Local energies of a spin-½ Heisenberg strip with three sites, one triangle and one pendant spin per cell

Each cell n ∈ ℤ has spins aₙ, bₙ and cₙ of length ½ (ħ = 1), and

H = Σₙ [aₙ·bₙ + 0.75 (aₙ·cₙ + cₙ·aₙ₊₁) + aₙ·aₙ₊₁].

Bound the ground-state energy per cell, e, by Barta's inequality with Jastrow functions.

Bounds are rounded outwards (lower ones down, upper ones up). Gaps come from the printed bounds.

No pattern of turns by π about z, repeating every one or two cells, makes all off-diagonal elements negative. So replace each by minus its size, which gives an energy e′ ≤ e. The gaps below include e − e′. The ground state is then nonnegative, so for any ψ > 0, e′ is an average of the local energy Hψ/ψ per cell over configurations, and at least its minimum. A pattern lists the sites in the order a₁, b₁, c₁, a₂, … and repeats.

For ψ = 1 the local energy is 0.875 on ↑↑↑, −0.625 on ↑↑↓, −0.125 on ↑↓↑, −1.625 on ↑↓↓, −1.375 on ↑↑↑↓↑↑ and −1.875 on ↑↓↑↓↑↑, and a search of all patterns finds nothing lower than −1.875.

For ψ = Πₙ u^(2 aᶻₙbᶻₙ), lowering aᶻₙ and raising bᶻₙ multiplies ψ by 1; lowering aᶻₙ and raising cᶻₙ, by u^(−2bᶻₙ); lowering cᶻₙ and raising aᶻₙ₊₁, by u^(2bᶻₙ₊₁); lowering aᶻₙ and raising aᶻₙ₊₁, by u^(−2bᶻₙ + 2bᶻₙ₊₁) (with the values before the move).

pattern | local energy | at u = 5/7
↑↑↑ | 0.875 | 0.8750
↑↑↓ | 0.125 − 0.75u⁻¹ | −0.9250
↑↓↑ | −0.125 | −0.1250
↑↓↓ | −0.875 − 0.75u | −1.4107
↑↑↑↓↓↑ | −0.5u⁻² − 0.375u⁻¹ | −1.5050
↑↑↓↓↑↓ | −1 − 0.375u⁻¹ | −1.5250
↑↓↑↓↑↑ | −1 − 0.375u − 0.5u² | −1.5230

Each piece of the local energy depends on at most five consecutive spins, so a configuration is a path through overlapping words, and the lowest is a cycle. The table shows a few, including the lowest from a search of them all, the pattern ↑↑↓↓↑↓, so e ≥ −1.525.

For ψ = Πₙ u^(2 aᶻₙbᶻₙ) v^(2 aᶻₙcᶻₙ) w^(2 aᶻₙaᶻₙ₊₁) t^(2 cᶻₙaᶻₙ₊₁), lowering aᶻₙ and raising bᶻₙ multiplies ψ by v^(−2cᶻₙ) w^(−2aᶻₙ₋₁ − 2aᶻₙ₊₁) t^(−2cᶻₙ₋₁); lowering aᶻₙ and raising cᶻₙ, by u^(−2bᶻₙ) w^(−2aᶻₙ₋₁ − 2aᶻₙ₊₁) t^(−2cᶻₙ₋₁ + 2aᶻₙ₊₁); lowering cᶻₙ and raising aᶻₙ₊₁, by u^(2bᶻₙ₊₁) v^(−2aᶻₙ + 2cᶻₙ₊₁) w^(2aᶻₙ + 2aᶻₙ₊₂); lowering aᶻₙ and raising aᶻₙ₊₁, by u^(−2bᶻₙ + 2bᶻₙ₊₁) v^(−2cᶻₙ + 2cᶻₙ₊₁) w^(−2aᶻₙ₋₁ + 2aᶻₙ₊₂) t^(−2cᶻₙ₋₁ + 2cᶻₙ).

pattern | local energy | at u = 5/7, v = 4/5, w = 5/6, t = 4/5
↑↑↑ | 0.875 | 0.8750
↑↑↓ | 0.125 − 0.375(u⁻¹w⁻²t² + u⁻¹v²w⁻²) | −0.8427
↑↓↑ | 0.375 − 0.5v⁻¹w⁻²t⁻¹ | −0.7500
↑↓↓ | −0.375 − 0.5vw⁻²t − 0.375(uw⁻²t² + uv²w⁻²) | −1.32951
↑↓↑↓↑↓ | −0.5 − 0.5(v⁻¹w²t + u²v⁻²w²t²) − 0.375uv⁻²w² | −1.3150
↑↓↓↓↑↑ | −0.5 − 0.5(vw²t⁻¹ + u²v²w²t⁻²) − 0.375uw²t⁻² | −1.3150

With words of ten spins, the search finds no cycle below the pattern ↑↓↓, so e ≥ −1.3296.

A matrix-product state of bond dimension 32 gives e ≤ −1.0060. Each row below optimizes one factor for every product of z components of its type and of even degree. Distances count places in the order above. The factors printed above were simplified, so a row of the same type can do better. A gap is the distance to −1.0060 as a fraction of |e| ≈ 1.0060.

products | factors | e ≥ | gap | some lowest patterns | time
pairs, distance ≤ 1 | 3 | −1.521 | 51% | ↑↑↑↓↓↓, ↑↓↑↓↑↑, ↑↓↑↓↓↑ | 0.02 s
pairs, distance ≤ 2 | 6 | −1.490 | 48% | ↑↑↓↓↓↑, ↑↓↑↓↑↓, ↑↓↑↓↓↑ | 0.02 s
pairs, distance ≤ 3 | 9 | −1.284 | 28% | ↑↑↑↓↓↓↓↓↑, ↑↑↑↑↓↑↓↓↓↓↑↓, ↑↑↓↑↑↓↓↑↑↓↑↓ | 0.06 s
pairs, distance ≤ 4 | 12 | −1.280 | 27% | ↑↑↓↓↓↑, ↑↑↑↑↓↑↓↓↓↓↑↓, ↑↓↑↓↑↑↓↑↑↑↓↓ | 0.2 s
pairs, distance ≤ 5 | 15 | −1.279 | 27% | ↑↑↓↓↑↓↓↓↑↑↓↑ | 0.9 s
degree ≤ 4, distance ≤ 3 | 12 | −1.277 | 27% | ↑↑↑↓↓↓, ↑↓↑↑↓↓↓↓↑, ↑↓↑↓↑↑↓↑↑ | 0.1 s
degree ≤ 4, distance ≤ 4 | 24 | −1.266 | 26% | ↓↑↑, ↑↑↓↓↓↑, ↑↓↑↑↓↑↓↓↓ | 0.6 s

So local energies and that state give −1.266 ≤ e ≤ −1.0060. The lower bound comes from the optimized factors of the row “degree ≤ 4, distance ≤ 4”, by a separate certificate that is not printed. For comparison, locally translation-invariant density matrices on eleven spins give e ≥ −1.0082 (1 s), a gap of 0.0022, which is 118 times narrower than the 0.2600 of local energies. Altogether, with those density matrices, −1.0082 ≤ e ≤ −1.0060.